A sum of squares for an Anderson impurity model on a tetrahedron

The operator cᵢσ removes an electron of spin σ, with nᵢσ = c†ᵢσcᵢσ and nᵢ = nᵢ↑ + nᵢ↓. Summing over both spins, over all sites and over the bonds 1–2, 1–3, 1–4, 2–3, 2–4, 3–4, H = −Σ t(c†ᵢσcⱼσ + h.c.) + Σ U nᵢ↑nᵢ↓ + Σ ε nᵢ. There are N particles. Enclose the lowest eigenvalue E₀ for
  t = −2; U = 8 on site 1 and 0 elsewhere; ε = −3 on site 1 and 0 elsewhere; N = 5

Bounds are rounded outwards (lower ones down, upper ones up). Unless stated otherwise, percentages come from the rounded numbers as printed.

The aim is to write the energy as a constant plus squares A†A, whose means cannot be negative. H is unchanged by complex conjugation, ↑ ↔ ↓ and the site permutations (2 3 4) and (2 3). Average the ground state over the group that these generate, and write ≃ between operators that then have equal means. Then H ≃ −6n₁↑ + 24c†₁↑c₂↑ + 24c†₂↑c₃↑ + 8n₁↑n₁↓. Take
  A₁ = 3c₁↑ + 4c₂↑ + 4c₃↑ + 4c₄↑ + n₁↓c₁↑
    A₁†A₁ = 9n₁↑ + 16n₂↑ + 16n₃↑ + 16n₄↑ + 7n₁↑n₁↓ + (12c†₁↑c₂↑ + 12c†₁↑c₃↑ + 12c†₁↑c₄↑ + 16c†₂↑c₃↑ + 16c†₂↑c₄↑ + 16c†₃↑c₄↑ + 4n₁↓c†₁↑c₂↑ + 4n₁↓c†₁↑c₃↑ + 4n₁↓c†₁↑c₄↑ + h.c.) ≃ 9n₁↑ + 48n₂↑ + 72c†₁↑c₂↑ + 96c†₂↑c₃↑ + 7n₁↑n₁↓ + 24n₁↑c†₁↓c₂↓
  A₂ = 4c†₁↑c†₁↓ − c†₁↑c†₂↓ − c†₁↑c†₃↓ − 2c†₁↑c†₄↓ (a Q condition, as squares of pairs c†c† are called)
    A₂†A₂ = 22 − 22n₁↑ − 16n₁↓ − n₂↓ − n₃↓ − 4n₄↓ + 16n₁↑n₁↓ + n₁↑n₂↓ + n₁↑n₃↓ + 4n₁↑n₄↓ + (4c†₁↓c₂↓ + 4c†₁↓c₃↓ + 8c†₁↓c₄↓ − c†₂↓c₃↓ − 2c†₂↓c₄↓ − 2c†₃↓c₄↓ − 4n₁↑c†₁↓c₂↓ − 4n₁↑c†₁↓c₃↓ − 8n₁↑c†₁↓c₄↓ + n₁↑c†₂↓c₃↓ + 2n₁↑c†₂↓c₄↓ + 2n₁↑c†₃↓c₄↓ + h.c.) ≃ 22 − 38n₁↑ − 6n₂↑ + 32c†₁↑c₂↑ − 10c†₂↑c₃↑ + 16n₁↑n₁↓ + 6n₁↑n₂↓ − 32n₁↑c†₁↓c₂↓ + 10n₁↑c†₂↓c₃↓
  A₃ = 2c†₁↑c₁↓ + c†₁↑c₂↓ + c†₁↑c₃↓ + 2c†₁↑c₄↓ (a G condition, as squares of one-body operators are called)
    A₃†A₃ = 4n₁↓ + n₂↓ + n₃↓ + 4n₄↓ − 4n₁↑n₁↓ − n₁↑n₂↓ − n₁↑n₃↓ − 4n₁↑n₄↓ + (2c†₁↓c₂↓ + 2c†₁↓c₃↓ + 4c†₁↓c₄↓ + c†₂↓c₃↓ + 2c†₂↓c₄↓ + 2c†₃↓c₄↓ − 2n₁↑c†₁↓c₂↓ − 2n₁↑c†₁↓c₃↓ − 4n₁↑c†₁↓c₄↓ − n₁↑c†₂↓c₃↓ − 2n₁↑c†₂↓c₄↓ − 2n₁↑c†₃↓c₄↓ + h.c.) ≃ 4n₁↑ + 6n₂↑ + 16c†₁↑c₂↑ + 10c†₂↑c₃↑ − 4n₁↑n₁↓ − 6n₁↑n₂↓ − 16n₁↑c†₁↓c₂↓ − 10n₁↑c†₂↓c₃↓
  (Σn − 5) ≃ −5 + 2n₁↑ + 6n₂↑, whose mean is 0
Let W = 2A₁†A₁ + A₂†A₂ + A₃†A₃ − 16(Σn − 5), and compare it with the energy term by term:
operator | coefficient in W | in 8H
c†₁↑c₂↑ | 2·72 + 32 + 16 = 192 | 192
c†₂↑c₃↑ | 2·96 − 10 + 10 = 192 | 192
n₁↑n₁↓ | 2·7 + 16 − 4 = 26 | 64
n₁↑ | 2·9 − 38 + 4 − 16·2 = −48 | −48
n₂↑ | 2·48 − 6 + 6 − 16·6 = 0 | 0
n₁↑c†₁↓c₂↓ | 2·24 − 32 − 16 = 0 | 0
n₁↑n₂↓ | 6 − 6 = 0 | 0
n₁↑c†₂↓c₃↓ | 10 − 10 = 0 | 0
1 | 22 − 16·(−5) = 102 | 0
So 8H ≃ W − 102 + 38n₁↑n₁↓. As ⟨W⟩ ≥ 0 and products of n's have means in [0, 1] and the other terms in [−½, ½], E₀ ≥ −51/4 = −12.75.

For an upper bound, take the state (unnormalized; a ket lists its sites' occupations 0, ↑, ↓ or 2, and its own creation operators stand in the order of those sites, ↑ before ↓):
  3|↑220⟩ − 3|↑2↑↓⟩ + 3|↑2↓↑⟩ + 3|↑202⟩ − 3|↑↑2↓⟩ − 3|↑↑↓2⟩ + 3|↑↓2↑⟩ + 3|↑↓↑2⟩ + 3|↑022⟩ − 2|022↑⟩ − 2|02↑2⟩ − 2|0↑22⟩ on sites 1, 2, 3 and 4, with ⟨c†₁↑c₂↑⟩ = ⟨c†₁↑c₃↑⟩ = ⟨c†₁↑c₄↑⟩ = −6/31, ⟨c†₁↓c₂↓⟩ = ⟨c†₁↓c₃↓⟩ = ⟨c†₁↓c₄↓⟩ = ⟨n₁↑n₁↓⟩ = ⟨n₁↓⟩ = 0, ⟨c†₂↑c₃↑⟩ = ⟨c†₂↑c₄↑⟩ = ⟨c†₃↑c₄↑⟩ = −9/31, ⟨c†₂↓c₃↓⟩ = ⟨c†₂↓c₄↓⟩ = ⟨c†₃↓c₄↓⟩ = −1/3, ⟨n₁↑⟩ = 27/31
This gives 12·(−6/31) + 12·(−9/31) + 12·(−1/3) = −304/31 from the hopping, 0 from the interaction and −3·(27/31) = −81/31 from the site terms. So ⟨H⟩ = −385/31 ≤ −12.4193.

Hence −12.75 ≤ E₀ ≤ −12.4193, a gap of 3.4% of the energy that the trial state gains by hopping (9.806). Numerically (uncertified) E₀ ≈ −12.4244, so the lower bound has 98% of the slack. Of the unrounded lower bound's slack in the ground state, in shares rounded to add up, the squares in turn hold 1%, 66%, 33%, and the leftover terms 0%.